A wire network of seven cells at flux 1/8 per square

· 1 2 · ·
3 4 5 5 5
· 5 5 5 5
6 5 5 · ·
7 · · · ·

Equal digits mark the unit squares of one cell, and thin wires follow the cells' outlines. With f = 1/8 flux quanta per square, bound the lowest eigenvalue λ of (−i d/ds − a)², where a is the vector potential along a wire and junctions are Kirchhoff. In a superconductor, λ sets the Little–Parks shift of Tc.

Bounds are rounded outwards (lower ones down, upper ones up). Percentages come from the printed bounds.

From the picture's lower left corner, the junctions are at A(2, 5), B(1, 4), C(2, 4), D(3, 4), E(1, 3), F(1, 2), G(0, 1), H(1, 1). A ring of length P whose flux is δ from an integer costs at least (2πδ/P)². Share out each wire's kinetic energy among rings:

cells enclosed | wires | P | flux | level | share | share×level ≥
2 | AC AD CD | 4 | 1/8 | π²/256 | 1/2 | 0.0192
6 | FG FH GH | 4 | 1/8 | π²/256 | 1/2 | 0.0192
7 | GH GH′ | 4 | 1/8 | π²/256 | 1/2 | 0.0192
3, 4 | BC BE′ CE | 6 | 1/4 | π²/144 | 1/2 | 0.0342
1, 3, 4 | AB AC BE′ CE | 8 | 3/8 | 9π²/1024 | 1/2 | 0.0433
1, 2, 4, 5 | AB AD BE DH EF FH | 16 | 3/2 | π²/256 | 1/2 | 0.0192
4, 5, 6, 7 | BC BE CD DH EF FG GH′ | 18 | 3/2 | π²/324 | 1/2 | 0.0152

No wire's shares may exceed 1 in all, and each wire collects share×level from every ring through it. The phase θ is for later.

wire | cells beside it | ℓ | θ = 2πf∫x dy | share used | cost per probability
AB | 1 | 2 | −π/4 | 1 | 0.0433 + 0.0192 = 0.0625
AC | 1, 2 | 1 | −π/2 | 1 | 0.0192 + 0.0433 = 0.0625
AD | 2 | 2 | −3π/4 | 1 | 0.0192 + 0.0192 = 0.0384
BC | 1, 4 | 1 | 0 | 1 | 0.0342 + 0.0152 = 0.0494
BE | 3, 4 | 1 | −π/4 | 1 | 0.0192 + 0.0152 = 0.0344
BE′ | 3 | 3 | 0 | 1 | 0.0342 + 0.0433 = 0.0775
CD | 2, 5 | 1 | 0 | 1 | 0.0192 + 0.0152 = 0.0344
CE | 4, 5 | 2 | −π/2 | 1 | 0.0342 + 0.0433 = 0.0775
DH | 5 | 9 | −13π/4 | 1 | 0.0192 + 0.0152 = 0.0344
EF | 5 | 1 | −π/4 | 1 | 0.0192 + 0.0152 = 0.0344
FG | 6 | 2 | 0 | 1 | 0.0192 + 0.0152 = 0.0344
FH | 5, 6 | 1 | −π/4 | 1 | 0.0192 + 0.0192 = 0.0384
GH | 6, 7 | 1 | 0 | 1 | 0.0192 + 0.0192 = 0.0384
GH′ | 7 | 3 | π/4 | 1 | 0.0192 + 0.0152 = 0.0344

The cheapest wire bounds the whole, so λ ≥ 0.0344, set by BE, CD, DH, EF, FG and GH′. From above, London's trial state has constant modulus. If its phase winds (0, 0, 0, 0, 1, 0, 0) times around the cells, its loop currents 2πj obey Kirchhoff's equations, with lengths as resistances and winding − flux as the source:

4j₁ − j₂ − j₄ = −1/8
−j₁ + 4j₂ − j₅ = −1/8
4j₃ − j₄ = −1/8
−j₁ − j₃ + 4j₄ − 2j₅ = −1/8
−j₂ − 2j₄ + 14j₅ − j₆ = 1 − 9/8
−j₅ + 4j₆ − j₇ = −1/8
−j₆ + 4j₇ = −1/8

Thus j ≈ (−0.062803, −0.053604, −0.049402, −0.072608, −0.026613, −0.048763, −0.043441), and Σj×(right side) ≈ 0.044654. Times 4π², over the total length 30, this gives λ ≤ 0.05877. The windings (0, 0, 0, 0, 2, 0, 0) give the next-lowest value, 0.09623.

Solving on each wire gives an exact count. The levels below k² number Σ⌊kℓ/π⌋ plus the negative pivots of the Hermitian matrix with diagonal Σ cot kℓ and off-diagonals −Σexp(iθ)/sin kℓ.

Here every kℓ is below π, so only the pivots count.

k | pivots, A to H | count
0.2264 | 8.45, 11.4, 10.2, 2.30, 5.24, 6.95, 6.88, 0.0011 | 0
0.2265 | 8.45, 11.4, 10.2, 2.30, 5.23, 6.94, 6.88, −0.0046 | 1

The count gives 0.051256 ≤ λ ≤ 0.051303. The rings reach 67% of that upper bound, and London's exceeds it by 15%.

The three methods at this and other fields:

flux f | rings' bound, best shares | λ | London's bound | windings
1/16 | 0.0138 | 0.0237 to 0.0238 | 0.0241 | (0, 0, 0, 0, 1, 0, 0)
1/8 | 0.0352 | 0.051256 to 0.051303 | 0.0588 | (0, 0, 0, 0, 1, 0, 0)
3/16 | 0.0227 | 0.0653 to 0.0654 | 0.107 | (0, 0, 0, 0, 2, 0, 0)
1/4 | 0.0468 | 0.0802 to 0.0803 | 0.203 | (0, 0, 0, 0, 3, 0, 0)
3/8 | 0.0377 | 0.0871 to 0.0872 | 0.362 | (1, 0, 0, 0, 4, 0, 0)
1/2 | 0.0488 | 0.0883 to 0.0884 | 0.377 | (0, 1, 0, 1, 4, 1, 0)